Ground-state bootstrap of a chain of double wells

On the whole of ℝ³, with ħ = 1, H = ½(p_x² + p_y² + p_z²) + V and
  V = −2(x² + y² + z²) + (x⁴ + y⁴ + z⁴) − 0.5(xy + yz) + x.
Bound the ground energy E₀ on both sides.

Bounds, including derived ones, are rounded outwards (lower ones down, upper ones up). Widths, growth factors and percentages come from the printed numbers.

Expanded, V = x⁴ + y⁴ + z⁴ − 2x² − 0.5xy − 2y² − 0.5yz − 2z² + x. The partial derivatives of V are
  V_x = 4x³ − 4x − 0.5y + 1
  V_y = 4y³ − 0.5x − 4y − 0.5z
  V_z = 4z³ − 0.5y − 4z
Stationarity, ⟨[H, O]⟩ = 0, gives
  O = xp_x: ⟨p_x²⟩ = 4⟨x⁴⟩ − 4⟨x²⟩ − 0.5⟨xy⟩ + ⟨x⟩
  O = yp_y: ⟨p_y²⟩ = 4⟨y⁴⟩ − 0.5⟨xy⟩ − 4⟨y²⟩ − 0.5⟨yz⟩
  O = zp_z: ⟨p_z²⟩ = 4⟨z⁴⟩ − 0.5⟨yz⟩ − 4⟨z²⟩
  O = p_x: 4⟨x³⟩ − 4⟨x⟩ − 0.5⟨y⟩ + 1 = 0
  O = p_y: 4⟨y³⟩ − 0.5⟨x⟩ − 4⟨y⟩ − 0.5⟨z⟩ = 0
So E₀ = ⟨ε⟩, with ε = 3x⁴ + 3y⁴ + 3z⁴ − 4x² − xy − 4y² − yz − 4z² + 1.5x.

Every state has ⟨O†O⟩ ≥ 0, and the ground state also has ⟨O†[H, O]⟩ ≥ 0, as O cannot lower its energy. For O = ∂_x + W, with a polynomial W, these are ⟨P⟩ ≥ 0 and ⟨N⟩ ≥ 0, where
  P = xV_x + W² − W_x, N = ½V_xx − 2WV_x + 0.5|∇W|², and likewise in the other variables.

From below:
  O = ∂_x + 1.2 + 0.5x − 0.3y − 0.1z − 0.9x²: P₁ = 4.81x⁴ − 0.9x³ + 0.54x²y + 0.18x²z − 5.91x² − 0.8xy − 0.1xz + 0.09y² + 0.06yz + 0.01z² + 4x − 0.72y − 0.24z + 0.94
  O = ∂_y + 0.6 − 0.5x + 0.8y − 0.3z − 0.5x² − 0.1y²: P₂ = 0.25x⁴ + 0.1x²y² + 4.01y⁴ + 0.5x³ − 0.8x²y + 0.3x²z + 0.1xy² − 0.16y³ + 0.06y²z − 0.35x² − 1.3xy + 0.3xz − 3.48y² − 0.98yz + 0.09z² − 0.6x + 1.16y − 0.36z − 0.44
  O = ∂_z + 0.5 − 0.2x − 0.3y + 0.7z − 0.4x²: P₃ = 0.16x⁴ + 4z⁴ + 0.16x³ + 0.24x²y − 0.56x²z − 0.36x² + 0.12xy − 0.28xz + 0.09y² − 0.92yz − 3.51z² − 0.2x − 0.3y + 0.7z − 0.45
  ε − 0.5P₁ − 0.5P₂ − 0.5P₃ = 0.39x⁴ − 0.05x²y² + 0.995y⁴ + z⁴ + 0.12x³ + 0.01x²y + 0.04x²z − 0.05xy² + 0.08y³ − 0.03y²z − 0.69x² − 0.01xy + 0.04xz − 2.35y² − 0.08yz − 2.295z² − 0.1x − 0.07y − 0.05z − 0.025
This equals −3.3 + vᵀGv, where the positive pivots of G's Gaussian elimination show that it is a sum of squares:
  v = (z², y², x², z, y, x, 1), G = [1, 0, 0, 0, 0, 0, −1.17; 0, 0.995, −0.025, −0.015, 0.04, −0.025, −1.2; 0, −0.025, 0.39, 0.02, 0.005, 0.06, −0.366; 0, −0.015, 0.02, 0.045, −0.04, 0.02, −0.025; 0, 0.04, 0.005, −0.04, 0.05, −0.005, −0.035; 0, −0.025, 0.06, 0.02, −0.005, 0.042, −0.05; −1.17, −1.2, −0.366, −0.025, −0.035, −0.05, 3.275], pivots ≈ 1.0, 1.0, 0.39, 0.044, 0.012, 0.018, 0.038
Hence E₀ ≥ −3.3.

From above:
  O = ∂_x + 2.1x: N₄ = −16.8x⁴ + 22.8x² + 2.1xy − 4.2x + 0.205
  O = ∂_y + 2.5y: N₅ = −20y⁴ + 2.5xy + 26y² + 2.5yz + 1.125
  O = ∂_z + 2.6z: N₆ = −20.8z⁴ + 2.6yz + 26.8z² + 1.38
  −ε − 0.202N₄ − 0.154N₅ − 0.147N₆ + 0.198V_x − 0.008V_y − 0.009V_z = 0.3936x⁴ + 0.08y⁴ + 0.0576z⁴ + 0.792x³ − 0.032y³ − 0.036z³ − 0.6056x² + 0.1908xy − 0.004y² + 0.2328yz + 0.0604z² − 1.4396x − 0.0625y + 0.04z − 0.21952
This equals −1.4 + vᵀGv:
  v = (z², y², x², z, y, x, 1), G = [0.0576, 0, 0, −0.018, 0, 0, −0.04; 0, 0.08, 0, 0, −0.016, 0, −0.08; 0, 0, 0.3936, 0, 0, 0.396, −0.6; −0.018, 0, 0, 0.1404, 0.1164, 0, 0.02; 0, −0.016, 0, 0.1164, 0.156, 0.0954, −0.03125; 0, 0, 0.396, 0, 0.0954, 0.5944, −0.7198; −0.04, −0.08, −0.6, 0.02, −0.03125, −0.7198, 1.18048], pivots ≈ 0.058, 0.080, 0.39, 0.13, 0.052, 0.022, 0.087
Hence E₀ ≤ 1.4.

Give weight 1 to x, y and z and weight 2 to each momentum. Both conditions, for all O up to a total weight, and stationarity, for products of two such O, form a semidefinite program in the moments. Its least and greatest ⟨H⟩ bound E₀, and its duals are checked exactly. The width between the bounds is relative to the zero-point energy, E₀ − min V ≈ 4.10.

constraints | free moments | lower | upper | width | seconds
⟨V⟩ with position moments only | 34 | −5.2040 | none | — | 0.03
weight 2, without ⟨O†[H, O]⟩ ≥ 0 | 28 | −3.12 | none | — | 0.05
weight 2 (13 operators) | 46 | −3.12 | 0.72 | 0.94 | 0.1
weight 3 (32 operators) | 134 | −1.23 | −0.14 | 0.27 | 2
weight 4 (71 operators) | 263 | −1.1023 | −0.90 | 0.049 | 30

Trial states give E₀ ≤ −1.070 (Hartree product) and E₀ ≤ −1.0999 (24 oscillator states a variable).

With constraints left out at weight 3, each bound's distance from the opposite end of the best interval, [−1.1023, −1.0999], grows by the factor in brackets:

restriction | lower | upper
no O above weight 2 mixes three variables | −1.23 (×1.0) | −0.14 (×1.0)
⟨O†O⟩ only without momenta | −4.86 (×29) | 0.77 (×1.9)
⟨O†[H, O]⟩ ≥ 0 only to weight 2, stationarity kept | −3.12 (×16) | 0.72 (×1.9)
⟨O†O⟩ only to weight 2 | −3.12 (×16) | 0.69 (×1.9)
no O of weight 3 acts on z | −1.95 (×6.5) | −0.10 (×1.0)

The same constraints bound other means. The further columns are uncertified.

mean of | certified at weight 3 | a loose optimum at weight 2, without ⟨O†[H, O]⟩ ≥ 0 | Hartree product state
x | [−0.91, −0.23] | −0.11 | −0.88
y | [−0.8, 0.7] | −0.0049 | −0.66
z | [−0.7, 0.7] | −0.00025 | −0.42
x² | [0.69, 1.07] | 1.13 | 1.00
y² | [0.44, 0.96] | 1.23 | 0.77
z² | [0.44, 0.87] | 1.15 | 0.65
xy | [−0.4, 0.8] | 0.70 | 0.58
yz | [−0.26, 0.65] | 0.72 | 0.28
xz | [−0.6, 0.7] | 0.50 | 0.37

The covariance of x and y is in [−1.2, 1.5], which leaves its sign open. A Gaussian with variances 0.17, 0.2 and 0.26, centred at (−0.93, −0.79, −0.62), gives E₀ ≤ −0.782, above the best upper bound by 7.8% of the zero-point energy. The harmonic approximation min V + ½Σω, with min V ≈ −5.204 and ω ≈ 3.07, 3.31, 3.50, gives −0.264, which is provably too high.